Consistent marginals for a spin-½ chain with XXZ and YZY terms

Each site n ∈ ℤ has a spin ½, with Pauli matrices Xₙ, Yₙ, Zₙ, and

H = Σₙ [−XₙXₙ₊₁Zₙ₊₂ + 0.5 YₙZₙ₊₁Yₙ₊₂].

Bound the ground-state energy per site, e, by requiring a cluster's density matrix to look translation invariant.

Gaps and percentages come from the printed, rounded numbers, unless stated otherwise.

On sites 1…6, sharing each term equally among its copies gives

K = −(1/4) (X₁X₂Z₃ + X₂X₃Z₄ + X₃X₄Z₅ + X₄X₅Z₆) + (1/8) (Y₁Z₂Y₃ + Y₂Z₃Y₄ + Y₃Z₄Y₅ + Y₄Z₅Y₆),

whose translates add up to H. The sectors of K begin at −0.8057 for even parity of the number of steps down from all spins up and −0.8057 for odd. So e ≥ −0.8057 (bounds are verified and rounded outwards). Averaged over translations, the true state has the same reduced density matrix (marginal) on sites 1…5 and on 2…6, and minimizing ⟨K⟩ under that condition raises the bound to −0.7613. To see what matters, each row below requires one more operator to have the same mean on all its copies in the cluster. Each was picked for its gain and simplicity, from up to 13 tried at that step.

operator | copies' means in the previous optimal density matrix | e ≥ | part of the full gain so far | lost if only this row is dropped (from unrounded values)
YₙZₙ₊₁Yₙ₊₂ | −0.69, −0.65, −0.63, −0.52 | −0.7906 | 34% | 47%
XₙXₙ₊₁Zₙ₊₂ | 0.63, 0.32, 0.32, 0.63 | −0.7638 | 94% | 64%
YₙXₙ₊₁Xₙ₊₂Yₙ₊₃ | 0.56, 0.66, 0.79 | −0.7613 | 100% | 6%

The multipliers of these conditions add terms that cancel between translates. Rounded, they give the certificate

K′ = −0.15 X₁X₂Z₃ − 0.35 X₂X₃Z₄ − 0.35 X₃X₄Z₅ − 0.15 X₄X₅Z₆ + 0.05 Y₂Z₃Y₄ + 0.25 Y₃Z₄Y₅ + 0.2 Y₄Z₅Y₆ − 0.05 Y₁X₂X₃Y₄ + 0.05 Y₃X₄X₅Y₆.

The sectors of K′ begin at −0.7626 for even parity and −0.7626 for odd. So e ≥ −0.7626. The last row's −0.7613 uses the multipliers before rounding, in a separate certificate.

Matrix-product states of bond dimension χ give e ≤ −0.537 (χ = 2), −0.615 (χ = 4), −0.661 (χ = 8), −0.707 (χ = 16) and −0.709 (χ = 32). The best product state found has −0.385, so the correlation energy is about 0.324. The table's three lower bounds impose no condition, equal means for the terms of H, and equal marginals. The gap from the third to −0.709 is given relative to the correlation energy.

cluster | states | no condition | terms of H | marginals | gap | time
1, 2, 3 | 8 | −1.119 | −1.119 | −1.119 | 127% | 0.01 s
1…4 | 16 | −0.952 | −0.867 | −0.867 | 49% | 0.01 s
1…5 | 32 | −0.816 | −0.7638 | −0.7638 | 17% | 0.02 s
1…6 | 64 | −0.8057 | −0.7638 | −0.7613 | 16% | 0.03 s
1…7 | 128 | −0.799 | −0.7613 | −0.7613 | 16% | 0.3 s

Hence −0.7613 ≤ e ≤ −0.709. The lower bound comes from the marginals on sites 1…7, by a separate certificate that is not printed. On sites 1…7, operators outside H add nothing to the digits of −0.7613.

uncertified mean | optimum on 6 spins | on 7 | trial state
XₙXₙ₊₁Zₙ₊₂ | 0.446 | 0.446 | 0.358
YₙZₙ₊₁Yₙ₊₂ | −0.631 | −0.631 | −0.701
YₙXₙ₊₁Xₙ₊₂Yₙ₊₃ | 0.631 | 0.631 | 0.705

The optimum has entropy 1.00 bits on sites 1…6 but 2.00 on 1…5, a drop that no translation-invariant state can have. On 1…7 the drop is 1.0 bits.

With coefficient g on O = YₙZₙ₊₁Yₙ₊₂, equal marginals within sites 1…6 and freshly optimized trial states with χ ≤ 16 give:

g | e ≥ | e ≤ | product state | gap | ⟨O⟩ at the optimum | in the trial state
0.25 | −0.628 | −0.557 | −0.385 | 41% | −0.429 | −0.401
0.5 | −0.7613 | −0.707 | −0.385 | 17% | −0.631 | −0.710
0.75 | −0.939 | −0.901 | −0.385 | 7.4% | −0.773 | −0.832
1 | −1.143 | −1.118 | −0.500 | 4.0% | −0.857 | −0.894
1.5 | −1.594 | −1.581 | −0.750 | 1.6% | −0.934 | −0.948